Building the Kantorovich potential of four electrons on 6 sites of a square lattice

A finite lattice model has four electrons, at most two per site. The sites are A (1,0), B (3,0), C (0,1), D (1,1), E (2,1), F (3,1):

    A   B
  C D E F

The Coulomb pair energy 60/r is rounded to w = 60, 42, 30, 27, 20, 19 at squared distances r² = 1, 2, 4, 5, 9, 10. A pair on one site has w = 90. The mean occupations are ρ = A 0.3, B 1.9, C 0.3, D 0.3, E 0.5, F 0.7. A plan is a mixture of configurations (lists of occupied sites) with these means, and V is the least mean repulsion of any plan. No quantum state with these occupations has less.

The pair energies are
   A  B  C  D  E  F
A 90 30 42 60 42 27
B    90 19 27 42 60
C       90 60 30 20
D          90 60 30
E             90 60
F                90

Given any potential u on the sites, call a configuration's repulsion minus its sum of u its net energy. If c is the lowest of the 90 net energies, averaging gives V ≥ c + Σ u_i ρ_i. Start from the Hartree potential Σ_j w_ij ρ_j, rounded: u = A 155, B 257, C 123, D 165, E 206, F 230. The lowest is BBDF, with c = 294 − 257 − 257 − 165 − 230 = −615, so V ≥ −615 + 885.2 = 270.2.

If every lowest configuration has at most k electrons in a set S, but ρ(S) > k, raising u on S by δ gains δ(ρ(S) − k), until a fuller configuration ties. Each step scans many sets for an S with a large gain. It lists the configurations that are lowest, then one that ties with them soonest and its present net energy.
1. S = ACEF has ρ = 1.8 but gets 1 from BBDF. ABBF has 2 there, at 297 − 155 − 257 − 257 − 230 = −602, so δ = 13. Now u = (168, 257, 136, 165, 219, 243), c = −628, V ≥ 280.6.
2. S = BEF has ρ = 3.1 but gets 3 from ABBF, BBDF. BBEF has 4 there, at 354 − 257 − 257 − 219 − 243 = −622, so δ = 6. Now u = (168, 263, 136, 165, 225, 249), c = −646, V ≥ 281.2.
3. S = ACDE has ρ = 1.4 but gets 1 from ABBF, BBDF, BBEF. BBCE has 2 there, at 242 − 263 − 263 − 136 − 225 = −645, so δ = 1. Now u = (169, 263, 137, 166, 226, 249), c = −647, V ≥ 281.6.
4. S = ADE has ρ = 1.1 but gets 1 from ABBF, BBCE, BBDF, BBEF. ABEF has 2 there, at 261 − 169 − 263 − 226 − 249 = −646, so δ = 1. Now u = (170, 263, 137, 167, 227, 249), c = −648, V ≥ 281.7.

The lowest configurations can now be mixed into ρ, and such a plan attains the bound:
probability | configuration | repulsion | sum of u
0.3 | BBCE | 90 + 19 + 42 + 19 + 42 + 30 = 242 | 890
0.3 | BBDF | 90 + 27 + 60 + 27 + 60 + 30 = 294 | 942
0.2 | ABBF | 30 + 30 + 27 + 90 + 60 + 60 = 297 | 945
0.1 | ABEF | 30 + 42 + 27 + 42 + 60 + 60 = 261 | 909
0.1 | BBEF | 90 + 42 + 60 + 42 + 60 + 60 = 354 | 1002
Hence V = 0.3·242 + 0.3·294 + 0.2·297 + 0.1·261 + 0.1·354 = 281.7, which is 160.77 below the mean field, ½Σ_ij w_ij ρ_i ρ_j = 442.47. Relative to that 160.77, the gap was 7.2% initially, 0.68% after step 1, 0.31% after step 2 and 0.062% after step 3.

A state with this density exceeds V by its mean net energy above c. The next configurations are ABBE (1 above), BCEF (3 above), BBCF (4 above), ABFF (11 above), BBDE (16 above) and BBEE (16 above). So any state with this density, quantum or classical, whose repulsion is at most 281.8 has at least 90% of its probability on the five lowest ones.